Ground-state bootstrap of two planar rotors with antiferromagnetic coupling

The angles φⱼ have period 2π, and nⱼ = −i ∂/∂φⱼ has no cut-off. H = n₁² + n₂² + V, with
  V = 2 cos(φ₁ − φ₂) − 2 cos 3φ₁ − 2 cos 3φ₂.
Bound the ground energy E₀ on both sides.

Bounds are rounded outwards (lower ones down, upper ones up). Gaps and growth factors come from the printed numbers.

The ground state is invariant under (φ₁, φ₂) → (−φ₁, −φ₂) and (φ₁, φ₂) → (φ₂, φ₁). For an angle θ, write i[H, θ] = 2κm with [θ, m] = i, and V′ = i[m, V]. The stationarity of m sin tθ is the recursion 2κt⟨m cos tθ m⟩ = ⟨V′ sin tθ⟩ − ½κt³⟨cos tθ⟩. For instance, at t = 1:
  θ = 3φ₁: κ = 9, m = (1/3)n₁, V′ = (−2 sin(φ₁ − φ₂) + 6 sin 3φ₁)/3
    ⟨m cos θ m⟩ = (6 − 27⟨cos 3φ₁⟩ − 2⟨cos(2φ₁ + φ₂)⟩ + 2⟨cos(4φ₁ − φ₂)⟩ − 6⟨cos 6φ₁⟩)/108
  θ = φ₁ − φ₂: κ = 2, m = 0.5n₁ − 0.5n₂, V′ = −2 sin(φ₁ − φ₂) + 3 sin 3φ₁ − 3 sin 3φ₂
    ⟨m cos θ m⟩ = −0.25 − 0.25⟨cos(φ₁ − φ₂)⟩ + 0.375⟨cos(2φ₁ + φ₂)⟩ + 0.375⟨cos(φ₁ + 2φ₂)⟩ + 0.25⟨cos(2φ₁ − 2φ₂)⟩ − 0.375⟨cos(4φ₁ − φ₂)⟩ − 0.375⟨cos(φ₁ − 4φ₂)⟩

For a real periodic F, H is the local energy ε = (H exp F)/exp F plus a positive form in the operators ∂ⱼ − ∂ⱼF. Take
  F = −0.4 cos(φ₁ − φ₂) + 0.18 cos 3φ₁ + 0.18 cos 3φ₂
  ∂₁F = 0.4 sin(φ₁ − φ₂) − 0.54 sin 3φ₁
  ∂₂F = −0.4 sin(φ₁ − φ₂) − 0.54 sin 3φ₂
  ε = −0.4516 + 1.2 cos(φ₁ − φ₂) − 0.38 cos 3φ₁ + 0.216 cos(2φ₁ + φ₂) + 0.216 cos(φ₁ + 2φ₂) − 0.38 cos 3φ₂ + 0.16 cos(2φ₁ − 2φ₂) − 0.216 cos(4φ₁ − φ₂) − 0.216 cos(φ₁ − 4φ₂) + 0.1458 cos 6φ₁ + 0.1458 cos 6φ₂
A sum of squares proves ε ≥ −1.8, so E₀ ≥ −1.8.

At level L, an operator O combines products of up to L of V's exponentials, and of up to L − 1 with one nⱼ. Every state has ⟨O†O⟩ ≥ 0, and the ground state is stationary and has ⟨O†[H, O]⟩ ≥ 0 too. The least and greatest ⟨H⟩ that they allow bound E₀, by exactly checked semidefinite duals. The gap is from the lower bound to the best trial energy, relative to the energy gained from V, −E₀ ≈ 1.20.

L | operators | lower, from ⟨O†O⟩ alone | lower | upper | gap | seconds
1 | 9 | −2.155 | −1.637 | none | 0.37 | 0.1
2 | 39 | −1.223 | −1.2005 | 2.671 | 0.0033 | 0.5
3 | 105 | −1.19666 | −1.19648443 | 1.368 | 3.3×10⁻⁷ | 7

Trial states give E₀ ≤ −0.789 (a product state) and E₀ ≤ −1.19648403 (all |nⱼ| ≤ 15). With constraints left out at level 2:

restriction | lower | distance from the best trial energy grows by
no exponential multiplies an nⱼ | −1.242 | ×11
only multiples of one term's angle | −1.231 | ×8.6
⟨O†[H, O]⟩ ≥ 0 only at level 1, stationarity kept | −1.215 | ×4.6
no new operator uses 3φ₁ or 3φ₂ | −1.326 | ×32
no new operator uses φ₁ − φ₂ | −1.372 | ×44

The constraints bound other means too. The last two columns are uncertified.

mean of | certified at level 2, with ⟨H⟩ ≤ the trial energy | an optimum of ⟨O†O⟩ ≥ 0 at level 1 | product state
cos(φ₁ − φ₂) | [−0.618, −0.585] | −0.74 | −0.47
cos 3φ₁ | [0.210, 0.230] | 0.42 | 0.28
n₁² | [0.417, 0.471] | 0.51 | 0.66
n₁n₂ | [−0.216, −0.186] | −0.099 | 0 within 10⁻⁴

Second-order perturbation theory gives −1.444, which is provably too low.